Ground-state bootstrap of an anharmonic well in a magnetic field

A spinless particle of unit mass and charge moves in ℝ³, with ħ = 1, in a uniform field B = 2 along z. H = ½(p − A)² + V, with A = ½B(−y, x, 0) and
  V = 0.5(x² − 1)² + y² + 0.5x²y² + 3(z − x/2)².
Bound the ground energy E₀ on both sides.

Bounds, including those on trial energies, are rounded outwards (lower ones down, upper ones up). Widths, growth factors and percentages come from the printed numbers, and keep two significant digits.

Expanded,
  H = 0.5p_x² + 0.5p_y² + 0.5p_z² − xp_y + yp_x + 0.5x⁴ + 0.5x²y² + 0.25x² − 3xz + 1.5y² + 3z² + 0.5.
Means are averaged over the symmetries y → −y with complex conjugation; (x, y, z) → (−x, −y, −z). The equations of motion are
  i[H, x] = p_x + y
  i[H, y] = p_y − x
  i[H, z] = p_z
  i[H, p_x] = p_y − 2x³ − xy² − 0.5x + 3z
  i[H, p_y] = −p_x − x²y − 3y
  i[H, p_z] = 3x − 6z
and stationarity gives
  O = xy: ⟨xp_y⟩ + ⟨yp_x⟩ − ⟨x²⟩ + ⟨y²⟩ = 0
  O = xp_x: ⟨p_x²⟩ + ⟨xp_y⟩ + ⟨yp_x⟩ − 2⟨x⁴⟩ − ⟨x²y²⟩ − 0.5⟨x²⟩ + 3⟨xz⟩ = 0
  O = yp_y: ⟨p_y²⟩ − ⟨xp_y⟩ − ⟨yp_x⟩ − ⟨x²y²⟩ − 3⟨y²⟩ = 0
  O = zp_z: ⟨p_z²⟩ + 3⟨xz⟩ − 6⟨z²⟩ = 0
No operator lowers the ground energy, so ⟨O†[H, O]⟩ ≥ 0:
  O = x − iy: −⟨xp_y⟩ + ⟨yp_x⟩ + ⟨x²⟩ + ⟨y²⟩ + 1 ≥ 0
  O = p_x + ip_y: −⟨p_x²⟩ − ⟨p_y²⟩ + 2⟨x³p_y⟩ − ⟨x²yp_x⟩ + ⟨xy²p_y⟩ + 0.5⟨xp_y⟩ − 3⟨yp_x⟩ − 3⟨zp_y⟩ + 3.5⟨x²⟩ + 0.5⟨y²⟩ + 1.75 ≥ 0
  O = p_x − ip_y: ⟨p_x²⟩ + ⟨p_y²⟩ − 2⟨x³p_y⟩ + ⟨x²yp_x⟩ − ⟨xy²p_y⟩ − 0.5⟨xp_y⟩ + 3⟨yp_x⟩ + 3⟨zp_y⟩ + 3.5⟨x²⟩ + 0.5⟨y²⟩ + 1.75 ≥ 0
  O = p_x − ix: −⟨p_x²⟩ + ⟨xp_y⟩ − ⟨yp_x⟩ − 2⟨x⁴⟩ − ⟨x²y²⟩ + 2.5⟨x²⟩ + 3⟨xz⟩ + 0.5⟨y²⟩ + 0.75 ≥ 0
  O = p_z − iz: −⟨p_z²⟩ + 3⟨xz⟩ − 6⟨z²⟩ + 3.5 ≥ 0
Products of x and p are Weyl-ordered.

The lowest Landau level and V ≥ 0 give E₀ ≥ 1. With mixed moments, H equals 2.55 + 0.5x²y² + Σ v†Gv, where the positive pivots of G's Gaussian elimination show that it is a sum of squares:
  v = (x², 1), G = [0.5, −0.525; −0.525, 0.583], pivots ≈ 0.50, 0.032
    v†Gv = 0.5x⁴ − 1.05x² + 0.583
  v = (ip_z, p_y, ip_x, z, iy, x), G = [0.5, −0.082, 0, 1.16, 0, −0.456; −0.082, 0.5, −0.358, 0, −0.834, −0.5; 0, −0.358, 0.5, −0.374, 0.5, 0.639; 1.16, 0, −0.374, 3, −0.211, −1.5; 0, −0.834, 0.5, −0.211, 1.5, 0.88; −0.456, −0.5, 0.639, −1.5, 0.88, 1.3], pivots ≈ 0.50, 0.49, 0.24, 0.0029, 0.013, 0.0031
    v†Gv = 0.5p_x² + 0.5p_y² + 0.5p_z² − xp_y + yp_x + 1.3x² − 3xz + 1.5y² + 3z² − 2.633
So E₀ ≥ 2.55.

By themselves, squares O†O with O above weight 2 add nothing, since their leading terms can't cancel. They count in the rows that impose both ⟨O†O⟩ ≥ 0 and ⟨O†[H, O]⟩ ≥ 0. The weights are 1 for x and y and 2 for z and each momentum. The table has the least and greatest ⟨H⟩ that the constraints allow, for all O up to a weight, from exactly checked semidefinite duals. The width between them is relative to E₀ − min V ≈ 3.04.

constraints | free moments | lower | upper | width | seconds
squares only | 15 | 2.59 | none | — | 0.07
both, weight 2 | 10 | 2.59 | 3.25 | 0.22 | 0.1
both, weight 3 | 34 | 3.029 | 3.108 | 0.026 | 0.3
both, weight 4 | 64 | 3.039597 | 3.03982 | 7.3×10⁻⁵ | 2
both, weight 5 | 146 | 3.03962656 | 3.03962727 | 2.3×10⁻⁷ | 21

A trial state with 24 oscillator states a mode gives E₀ ≤ 3.03962669. With constraints left out at weight 4, each bound's distance from the opposite end of the best interval, [3.03962656, 3.03962669], grows by the factor in brackets:

restriction | lower | upper
momenta appear in no product | 3.015 (×830) | 3.17 (×670)
no product of two momenta | 3.03923 (×13) | 3.0496 (×52)
no O above weight 2 mixes variables | 3.024 (×530) | 3.100 (×310)
⟨O†[H, O]⟩ ≥ 0 only to weight 3, stationarity kept | 3.029 (×360) | 3.108 (×350)
⟨O†O⟩ only to weight 3 | 3.03926 (×12) | 3.057 (×90)

With ⟨H⟩ at most the trial state's energy, the constraints bound other means, beside uncertified values.

mean of | certified at weight 4 | an optimum with squares only
L = xp_y − yp_x | [0.11967, 0.12031] | 0.56
x² + y² | [0.73802, 0.73859] | 1.28
x² − y² | [0.24625, 0.24690] | 0.81
(x² + y²)² | [1.0122, 1.0133] | not fixed

The trial states (x + iy)ᵐ exp(−(x² + y²)/4v − z²/0.8) have energies
  m = 0: 0.25/v + 1.725 + 1.75v + 2v² ≤ 3.263 at v = 0.29
  m = 1: 0.5/v + 0.725 + 3.5v + 6v² ≤ 3.960 at v = 0.27
At B = 0, weight 4 and a trial state put the ground energy in [2.699575, 2.699655], so the diamagnetic shift is in [0.3399715, 0.3400517]. Keeping the zero-field state adds B²⟨x² + y²⟩/8 ≈ 0.4259, which is 25% above the shift's upper bound. In other fields, at weight 4:

B | E₀ | ⟨xp_y − yp_x⟩
1 | [2.79109, 2.79141] | [0.0517, 0.0523]
3 | [3.39118, 3.39165] | [0.2250, 0.2275]
4 | [3.7998, 3.8020] | [0.394, 0.410]